Freezing one spin at a time: a lower bound for a nine-site piece of the square lattice in the Hubbard model

The sites, with one orbital each, lie on a square grid:

     1   2
 3   4   5   6   7
     8       9

The nine nearest-neighbour bonds are 1–2, 3–4–5–6–7, 1–4, 2–5, 4–8 and 6–9. The Hamiltonian is H = −t Σ hᵢⱼ + U Σ nᵢ↑nᵢ↓, where hᵢⱼ = Σσ (c†ᵢσ cⱼσ + h.c.) hops along a bond. Here t = 1 and U = 2, so energies are in units of t.

We bound E₀, the lowest energy of this finite lattice model with six electrons, from below using only 9×9 matrices.

Bounds are rounded outwards (lower ones down, upper ones up), unless marked “about”. Gaps and percentages come from the printed numbers.

The one-electron levels are ±2.428, ±1.548, ±0.841 and 0 (three times), so six free electrons close a shell below a gap of 0.841. Minimizing the one-body part and the interaction separately gives about −9.63. From above, the best determinant found, which breaks spin symmetry with |n↑ − n↓| up to 0.45, gives −7.4809 and a Lanczos vector of spin 0 over 7056 determinants gives E₀ ≤ −7.9270, a correlation energy of 0.4461.

Every multiplet has a state with three electrons of each spin. Write H = H↑ + H↓, where H↑ has the up spins' one-body terms and half of the interaction. The down electrons don't move in H↑ (a Falicov–Kimball model), so its minimum is found by freezing them on three sites, raising those by 1, and filling the lowest three levels. H↓ has the same minimum. There are 84 patterns, in 47 symmetry classes, and all were bounded in interval arithmetic in <0.01 s. These are the lowest eight and the highest two. A bond is cut if just one of its ends holds a frozen electron.

frozen on | equivalent patterns | bonds cut | moving electrons there | energy ≥
{3, 7, 9} | 2 | 3 | 0.31 | −4.3610
{1, 3, 7} | 4 | 4 | 0.33 | −4.3118
{3, 5, 7} | 4 | 5 | 0.37 | −4.2929
{3, 7, 8} | 2 | 3 | 0.38 | −4.2902
{1, 7, 9} | 1 | 4 | 0.43 | −4.2624
{5, 7, 9} | 1 | 5 | 0.45 | −4.2541
{1, 3, 8} | 1 | 4 | 0.44 | −4.2168
{3, 5, 8} | 1 | 5 | 0.47 | −4.1949
{4, 5, 6} | 1 | 6 | 0.91 | −3.7135
{2, 4, 6} | 1 | 9 | 0.99 | −3.5846

With {3, 7, 9} frozen, the filled levels are −2.372, −1.267 and −0.722, and the next is 0.186. Before rounding, the filled levels add up to the table's first energy, so E₀ ≥ 2×(−4.3610) = −8.7220. That closes 53% of the distance from −9.63 to the upper bound and leaves 178% of the correlation energy.

Nothing yet makes the frozen and the moving electrons share one density, as the two spins do at Sᶻ = 0 in any multiplet. Adding Σ wᵢ(nᵢ↑ − nᵢ↓) to H↑ and subtracting it from H↓ leaves H unchanged, and keeps the halves mirror images. A moving electron now pays wᵢ and a frozen one −wᵢ. The table gives mean densities per spin and site for the pattern above, each rounded on its own, and tuned values of w, with w₁ = 0.

equivalent sites | frozen | moving | trial state | w
1 | 0 | 0.35 | 0.32 | 0
2 | 0 | 0.52 | 0.41 | 0.13
3, 8 | 1/2 | 0.23 | 0.31 | −0.06
4 | 0 | 0.53 | 0.42 | 0.18
5 | 0 | 0.33 | 0.31 | 0.02
6 | 0 | 0.58 | 0.42 | 0.16
7, 9 | 1 | 0.11 | 0.25 | −0.09

lowest patterns now | bonds cut | filled levels' sum ≥ | Σw over the pattern | energy ≥
{2, 4, 6} | 9 | −3.5197 | 0.47 | −3.9897
{2, 3, 4} | 5 | −3.7390 | 0.25 | −3.9890
{2, 4, 7} | 7 | −3.7671 | 0.22 | −3.9871
{1, 3, 6} | 6 | −3.8861 | 0.1 | −3.9861
{1, 4, 6} | 7 | −3.6455 | 0.34 | −3.9855
{2, 4, 5} | 5 | −3.6555 | 0.33 | −3.9855

So E₀ ≥ 2×(−3.9897) = −7.9794, and the gap shrinks by 93%, to 12% of the correlation energy. For other U and electron numbers N the same steps give:

U | N | a lowest pattern at w = 0 | bonds cut | E₀ ≥ | with tuned w | E₀ ≤ (determinant)
−4 | 6 | {2, 4, 6} | 9 | −17.552 | −16.845 | −15.996
0.5 | 6 | {3, 7, 9} | 3 | −9.340 | −9.118 | −9.075
4 | 6 | {3, 7, 9} | 3 | −8.262 | −7.134 | −6.033
8 | 6 | {3, 7, 9} | 3 | −7.842 | −6.533 | −4.962
16 | 6 | {3, 7, 9} | 3 | −7.554 | −6.349 | −4.817
2 | 2 | {7} | 1 | −4.835 | −4.604 | −4.508
2 | 4 | {3, 8} | 2 | −7.710 | −7.121 | −6.840
2 | 8 | {1, 5, 7, 9} | 7 | −7.937 | −7.523 | −6.699
2 | 10 | {2, 3, 4, 6, 8} | 7 | −5.937 | −5.523 | −4.699
2 | 12 | {1, 2, 3, 4, 5, 6} | 3 | −2.722 | −1.980 | −1.480